Exactly solvable pieces for the spin-1/2 Heisenberg model on the bilayer triangular lattice, J = (1, 3/4)

Spins 1/2 sit on the infinite bilayer triangular lattice. Its 2D cell has two sites (A1, A2), and A1(1,0) is A1 shifted by (1,0) cells. Each cell's seven bonds form two symmetry classes:
class 1, J₁ = 1: A1–A1(1,0), A1–A1(0,1), A1–A1(1,−1), A2–A2(1,0), A2–A2(0,1), A2–A2(1,−1) (in a layer, making separate nets)
class 2, J₂ = 3/4: A1–A2 (rungs, making dimers)
H = Σ J Sᵢ·Sⱼ counts each bond once, with ħ = 1. Bound the ground-state energy per site, e.

Decimal bounds are rounded outwards (lower ones down, upper ones up). Gaps and percentages come from the printed numbers.

Let cₖ be the mean of ⟨S·S⟩ over class k. The classes have 3 and 1/2 bonds per site, so e = 3c₁ + (3/8)c₂. An operator inequality on a small piece, averaged over its symmetry copies, constrains c₁ and c₂ in any state. Minimizing e under such constraints gives a lower bound. A piece's sites are numbered as listed, and a sum of spins shares its letter with its quantum number.

Single bonds allow −3/4 ≤ c₁, c₂ ≤ 1/4, so e ≥ −81/32, with the optimum c = (−3/4, −3/4).

Stars.
(a) On the six-arm star {A1, A1(1,0), A1(−1,0), A1(0,1), A1(0,−1), A1(1,−1), A1(−1,1)}, K = S₂+…+S₇ and T = S₁+K give S₁·K = (1/2)T(T+1) − (1/2)K(K+1) − 3/8, with minimum −2 at (K, T) = (3, 5/2) (next −3/2 at (2, 3/2), then −1 at (1, 1/2)). Its six bonds of class 1 give 6c₁ ≥ −2, which the last optimum's −9/2 violates.
(b) On the seven-arm star {A1, A2, A1(1,0), A1(−1,0), A1(0,1), A1(0,−1), A1(1,−1), A1(−1,1)}, K = S₂+…+S₈ and T = S₁+K give S₁·K = (1/2)T(T+1) − (1/2)K(K+1) − 3/8, with minimum −9/4 at (K, T) = (7/2, 3) (next −7/4 at (5/2, 2), then −5/4 at (3/2, 1)). Its bonds 1–3, 1–4, 1–5, 1–6, 1–7, 1–8 (class 1) and 1–2 (class 2) give 6c₁ + c₂ ≥ −9/4, which the last optimum's −21/4 violates.
By (a) and (b), e = (1/8)(6c₁) + (3/8)(6c₁ + c₂) ≥ −1/4 − 27/32 = −35/32, now at c = (−1/3, −1/4).

Simplices.
(c) On the triangle {A1, A1(1,0), A1(0,1)}, T = S₁+S₂+S₃ gives S₁·S₂ + S₁·S₃ + S₂·S₃ = (1/2)T(T+1) − 9/8, with minimum −3/4 at T = 1/2 (next 3/4 at 3/2). Its three bonds of class 1 give 3c₁ ≥ −3/4, which the last optimum's −1 violates.
By (b) and (c), e = (3/8)(6c₁ + c₂) + (1/4)(3c₁) ≥ −27/32 − 3/16 = −33/32, now at c = (−1/4, −3/4).

Complete multipartite pieces gain nothing, as c = (−1/4, −3/4) still satisfies both inequalities kept for these pieces: 4c₁ ≥ −2, from equal weights on the square {A1, A1(1,0), A1(0,1), A1(1,−1)} (opposite corners first); and 2c₁ + 2c₂ ≥ −2, from equal weights on the square {A1, A2(1,0), A2, A1(1,0)} (opposite corners first).

Pieces with weighted inner bonds.
(d) On the three-triangle windmill {A1, A1(1,0), A1(0,1), A1(−1,0), A1(−1,1), A1(0,−1), A1(1,−1)}, K = S₂+S₃, L = S₄+S₅, M = S₆+S₇, N = K+L+M and T = S₁+N give 2S₁·N + S₆·S₇ + S₄·S₅ + S₂·S₃ = T(T+1) − N(N+1) + (1/2)M(M+1) + (1/2)L(L+1) + (1/2)K(K+1) − 3, with minimum −13/4 at (K, L, M, N, T) = (0, 0, 1, 1, 1/2), (0, 1, 1, 2, 3/2) and (1, 1, 1, 3, 5/2) (next −9/4), up to swapping like groups of sites. Its nine bonds of class 1, counted with their weights, give 15c₁ ≥ −13/4, which the last optimum's −15/4 violates.
(e) On the 8-site piece {A1, A2, A1(1,0), A1(0,1), A1(−1,0), A1(−1,1), A1(0,−1), A1(1,−1)}, K = S₃+S₄, L = S₅+S₆, M = S₇+S₈, N = S₂+K+L+M and T = S₁+N give 2S₁·N + S₇·S₈ + S₅·S₆ + S₃·S₄ = T(T+1) − N(N+1) + (1/2)M(M+1) + (1/2)L(L+1) + (1/2)K(K+1) − 3, with minimum −15/4 at (K, L, M, N, T) = (0, 0, 0, 1/2, 0), (0, 0, 1, 3/2, 1), (0, 1, 1, 5/2, 2) and (1, 1, 1, 7/2, 3) (next −11/4), up to swapping like groups of sites. Its bonds 1–3, 1–4, 1–5, 1–6, 1–7, 1–8, 3–4, 5–6, 7–8 (class 1) and 1–2 (class 2), counted with their weights, give 15c₁ + 2c₂ ≥ −15/4, which the last optimum's −21/4 violates.
By (d) and (e), e = (1/80)(15c₁) + (3/16)(15c₁ + 2c₂) ≥ −13/320 − 45/64 = −119/160, now at c = (−13/60, −1/4).

Trial states give upper bounds.
Point the spins in a plane, with A1 at 0°, A2 at 180°, and turn them by 120° and 240° per cell along the two axes. Then c₁ = (1/4)cos 120° and c₂ = (1/4)cos 180°, so e ≤ −15/32 = −0.46875.
Put A2 down and A1 up, reversing with each step along the second axis. Then 4 of 6 and 1 of 1 bonds are antiparallel, so c = (−1/12, −1/4) and e ≤ −11/32 = −0.34375.
On each antiparallel bond, with i up and j down, now apply exp(−2iθ SˣᵢSʸⱼ), and write s = sin θ, u = cos θ. These gates commute, and a partner of spin S shortens a site's mean spin by u^(2S). Summing 2S over a site's partners gives m = 5. With g = uᵐ⁻¹, a gated bond's ⟨S·S⟩ is multiplied by gᵢgⱼ + s(gᵢ + gⱼ), and any other's by u^(2S) for each partner that its ends don't share:
  c₁ = (1/12)u⁶ − (1/6)u⁸ − (1/3)su⁴
  c₂ = −(1/4)u⁸ − (1/2)su⁴
At s = 0.28, c ≈ (−0.13427, −0.29926) and e ≤ −0.5150.
Or isolate the braced squares {A1, A1(1,0), A1(0,1), A1(1,−1)} and {A2, A2(1,0), A2(0,1), A2(1,−1)}, repeated by (2,−2) and (1,1). Rotation-averaged ground states make all other bonds vanish. On {A1, A1(1,0), A1(0,1), A1(1,−1)}, K = S₃+S₄ and T = S₁+S₂+K give S₁·S₂ + S₁·K + S₂·K = (1/2)T(T+1) − (1/2)K(K+1) − 3/4, with minimum −7/4 at (K, T) = (1, 0). So e ≤ (−2 × 7/4)/8 = −7/16 = −0.4375.

Each row keeps the pieces above it, except in the last column. Gaps run from the exact fractions above to the −0.5150 of the gated state, relative to its magnitude.
pieces added | inequalities kept for these pieces (the strongest for each left side) | e ≥ | gap | e ≥ from these and single bonds
single bonds | 4 | −2.5313 | 392% | −2.5313
stars | 5 | −1.0938 | 112% | −1.0938
simplices | 1 | −1.0313 | 100% | −1.0313
complete multipartite pieces | 2 | −1.0313 | 100% | −1.6875
pieces with weighted inner bonds | 10 | −0.7438 | 44% | −0.7438
The last column also rests on:
  for simplices, e = (3/8)c₂ + (3c₁) ≥ −9/32 − 3/4 = −33/32
  for complete multipartite pieces, e = (21/32)(4c₁) + (3/16)(2c₁ + 2c₂) ≥ −21/16 − 3/8 = −27/16
Of the inequalities kept in all rows together, eleven aren't printed above, as no bound in the table needs them.

So −0.7438 ≤ e ≤ −0.5150. The gated state leaves slack 1.2360 in (d) and 1.1374 in (e). Multiplied by 1/80 and 3/16, that is 7% and 93% of the gap of 0.2288. With e ≤ −0.5150, single bonds and the lettered inequalities force −0.217 ≤ c₁ ≤ −0.077.